Lower bounds from spin-reflection positivity for a star with 6 arms in the Hubbard model

The seven sites have one orbital each, and the six bonds are 1–2, 1–3, 1–4, 1–5, 1–6 and 1–7. The Hamiltonian is H = −t Σ hᵢⱼ + U Σ nᵢ↑nᵢ↓, where hᵢⱼ = Σσ (c†ᵢσ cⱼσ + h.c.) hops along a bond. Here t = 1 and U = 6, so energies are in units of t.

E(M) is the lowest energy of this finite lattice model with seven electrons and Sᶻ = M, that is, with total spin at least M. We certify these energies and the spin gap.

Bounds are rounded outwards (lower ones down, upper ones up), unless marked ≈. Differences and percentages come from the printed numbers.

Sites 2, 3, 4, 5, 6 and 7 form one sublattice, against one in the other, and we start from half the difference, M = 5/2. Exchange particles and holes for the down spins, with a sign on one sublattice. A state becomes a 7×7 matrix W, indexed by the occupations a of six up electrons and b of six down holes. H acts as L(W) = TW + WT + D∘W, where T is the spinless hopping, ∘ multiplies entries, and D(a, b) = 36 − 6a·b. The cross term is minus a Gram matrix.

Replacing a Hermitian W by |W| can't raise that term and changes no other, so some lowest state has W₀ ⪰ 0 (Lieb). If W ≻ 0 and L(W) ⪰ eW, then E(5/2) tr(W₀W) = tr(W₀L(W)) ≥ e tr(W₀W). This matrix form of Barta's bound needs only 7×7 factorizations for 49 amplitudes. The one-electron levels are ±2.449 and 0 (five times). W = 1 has L(W) = 2T, so the lowest six give e ≈ 2×(−2.449) = −4.898. The best determinant found gives −1.85714 and a converged Lanczos vector −2.05480. Errors below are measured from the latter, as shares of the correlation energy between the two, 0.19766.

The matrix exp(−βT) is a projected spin-density-wave state, and multiplying its entries by exp(−gD), a Gutzwiller factor, keeps it positive. With tr W² = 1 and δ = 10⁻⁷ added to the diagonal, the largest e and the Rayleigh quotient bracket E(5/2) (a dash is below −100):

β | g = 0 | g = 0.05 | g = 0.1 | g = 0.2 | g = 0.3
0.15 | [−3.3, −0.8] | [−3.6, −0.6] | [−3.9, −0.5] | [−4.3, −0.2] | [−4.6, −0.1]
0.3 | [−4.0, −1.25] | [−2.74, −1.12] | [−3.1, −0.9] | [−3.8, −0.5] | [−4.3, −0.3]
0.4 | [−10.2, −1.39] | [−2.76, −1.36] | [−2.75, −1.20] | [−3.5, −0.7] | [−4.1, −0.4]
0.7 | [−60, −1.30] | [−7.9, −1.67] | [−2.53, −1.74] | [−2.91, −1.36] | [−3.7, −0.8]
1.5 | [–, −0.7] | [−13, −1.43] | [−4.3, −1.84] | [−2.45, −1.83] | [−3.5, −1.28]
3 | [–, −0.6] | [−17, −1.33] | [−7.2, −1.79] | [−2.56, −1.85] | [−3.4, −1.32]

The best lower bound here, at β = 1.5 and g = 0.2, errs by 200%, and the best upper bound, at β = 3 and g = 0.2, by 104%.

After 4 Lanczos steps, W's eigenvalues begin 0.966, 0.134, 0.099, 0.099 and 0.099. With δ = 10⁻⁷ it proves −2.05481 ≤ E(5/2) ≤ −2.05480, in <0.01 s. Other sectors go the same way.

M | size of W | free electrons | E(M) ≥ | E(M) ≤ | E(M) − E(M − 1)
1/2 | 35 | −4.898 | −2.0549 | −2.0548 | –
3/2 | 21 | −4.898 | −2.0549 | −2.0548 | [−0.0001, 0.0001]
5/2 | 7 | −4.898 | −2.0549 | −2.0548 | [−0.0001, 0.0001]
7/2 | 1 | 0.000 | 0.0000 | 0.0000 | [2.0548, 2.0549]

So E(5/2) belongs to a sextet, no state lies more than 0.0001 below it, and the lowest state of higher spin is 2.0548 to 2.0549 above it, against 4.898 for free electrons.